Pairing of 5 active protons in orbits of a spherical Nilsson potential: quasi-spin bounds

Above a frozen core, the model keeps four levels (0g7/2, 1d5/2, 0h11/2, 1d3/2) at ε = 0, 0.6, 2, 3 MeV, with room for 4, 3, 6, 2 time-reversed pairs. Of the 5 protons, one in 1d3/2 stays unpaired (seniority 1), and its fixed energy 3 is left out. With p_j pairs in level j, and S₊ = Σ S_j₊ creating a pair in any state,
H = 1.2 p₂ + 4 p₃ + 6 p₄ − G S₊S₋, G = 0.3 MeV.
Bound the lowest energy E in this sector.

Bounds are rounded outwards (lower ones down, upper ones up), and the terms that go into them to the safe side. Gaps come from the printed numbers, unless stated otherwise.

Blocking leaves Ω = 4, 3, 6, 1 places for 2 pairs. The levels are quasi-spins 2, 3/2, 3, 1/2, with S_j₊S_j₋ = p_j(Ω_j − p_j + 1). The Fermi sea p = (2, 0, 0, 0) gives E ≤ 0 − 0.3·(2·3) = −1.8. The total quasi-spin is ≤ 7, so its Casimir gives S₊S₋ ≤ 2·13 = 26 and E ≥ 0 − 0.3·26 = −7.8. The state φ that attains 26 fills each level to 1/7, and has energy (1/7)·33.6 − 7.8 ≤ −3.000.

Schur complement. The state φ draws 2 of 14 places without replacement, so its energy variance is (2·12/13)·[136.32/14 − (33.6/14)²] ≤ 7.3425. Orthogonal to φ the quasi-spin is ≤ 6, so S₊S₋ ≤ 1·12 and H ≥ 0 − 0.3·12 = −3.6. The lower root of (−3 − E)(−3.6 − E) = 7.3425 gives E ≥ −6.027.

Cooper pairs as bosons. Since p_j ≥ S_j₊S_j₋/Ω_j, Cauchy–Schwarz shows that each pair has at least the energy z, for any z < 0 with G Σ Ω_j/(2ε_j − z) ≤ 1. At z = −2.6212 that sum is 0.3·(4/2.6212 + 3/3.8212 + 6/6.6212 + 1/8.6212) < 1, so E ≥ 2·(−2.6212) ≥ −5.243.

Two-level pieces. Write H as a sum of three pieces, each with one step of the spectrum and a share of G, so that E is at least the sum of their minima. With q pairs above level k, a piece is tridiagonal in q, for two quasi-spins that Perron–Frobenius makes maximal.
k | piece | quasi-spins | q | lowest ≥
1 | 1.2 q − 0.108 S₊S₋ | 2, 5 | 0 to 2 | −1.5293
2 | 2.8 q − 0.189 S₊S₋ | 7/2, 7/2 | 0 to 2 | −3.2763
3 | 2 q − 0.003 S₊S₋ | 13/2, 1/2 | 0 to 1 | −0.0722
Piece 1 has diagonal (−0.648, −0.312, 0.456) and off-diagonal −0.108·(√60, √72). Shifted by 1.5293, its pivots are 0.881, 0.423, 0.00088 > 0.
Piece 2 has diagonal (−2.268, 0.154, 3.332) and off-diagonal −0.189·(√84, √84). Shifted by 3.2763, its pivots are 1.01, 0.454, 0.0055 > 0.
Piece 3 has diagonal (−0.072, 1.958) and off-diagonal −0.003·(√24). Shifted by 0.0722, its pivots are 0.000200, 0.95 > 0.
Summing all three, E ≥ −4.878.

Barta. No off-diagonal element of H is positive, so E is at least the least local energy Hψ/ψ of any ψ > 0. With the amplitude Π x_j^p_j on each placement of the 2 pairs, Hψ/ψ = Σ 2ε_j p_j − G[2 + (Σ p_j/x_j)(Σ (Ω_j − p_j) x_j)]. For x = 1, 0.6859, 0.3958, 0.3033, the five lowest of the 9 fillings p and the highest are
(0, 0, 2, 0): 8 − 0.3·(2 + 5.0531·7.9442) ≥ −4.643
(0, 2, 0, 0): 2.4 − 0.3·(2 + 2.9159·7.364) ≥ −4.642
(2, 0, 0, 0): 0 − 0.3·(2 + 2·6.7358) ≥ −4.642
(0, 0, 1, 1): 10 − 0.3·(2 + 5.8236·8.0367) ≥ −4.641
(1, 1, 0, 0): 1.2 − 0.3·(2 + 2.458·7.0499) ≥ −4.599
(1, 0, 0, 1): 6 − 0.3·(2 + 4.2971·7.4325) ≥ −4.182
So E ≥ −4.643.

The projected BCS state (S₁₊ + 0.69 S₂₊ + 0.39 S₃₊ + 0.29 S₄₊)²|blocked⟩/2! has a squared norm of about 18.2, the t² coefficient of (1 + t)⁴ (1 + 0.4761 t)³ (1 + 0.1521 t)⁶ (1 + 0.0841 t). It has ⟨p⟩ ≈ 1.19, 0.466, 0.314, 0.0293 and, from unrounded values, Σ 2ε_j⟨p_j⟩ ≤ 1.991204 and ⟨S₊S₋⟩ ≥ 21.82261, so E ≤ 1.991204 − 0.3·21.82261 ≤ −4.55557. Barta's least and greatest local energies Hψ/ψ for a converged ψ > 0 (9 components, 9 ms) give −4.55655 ≤ E ≤ −4.55654, with ⟨p⟩ ≈ 1.20, 0.465, 0.308, 0.0297. That upper bound is a gain of 2.75654 MeV on the sea, of which this projected state misses 0.035%.

The column G = 0.3 gives the gap from each lower bound above to −4.55654, as a share of that gain. The other two use their own gains, and retuned, unrounded bounds.
method | G = 0.075 | G = 0.3 | G = 1.2 | time
Casimir | 778% | 118% | 22% | <1 ms
Schur | 995% | 53% | 0.78% | <1 ms
bosons | 108% | 25% | 12% | 50 ms
two-level pieces | 99% | 12% | 0.94% | 20 ms
Barta | 20% | 3.1% | 0.17% | 10 ms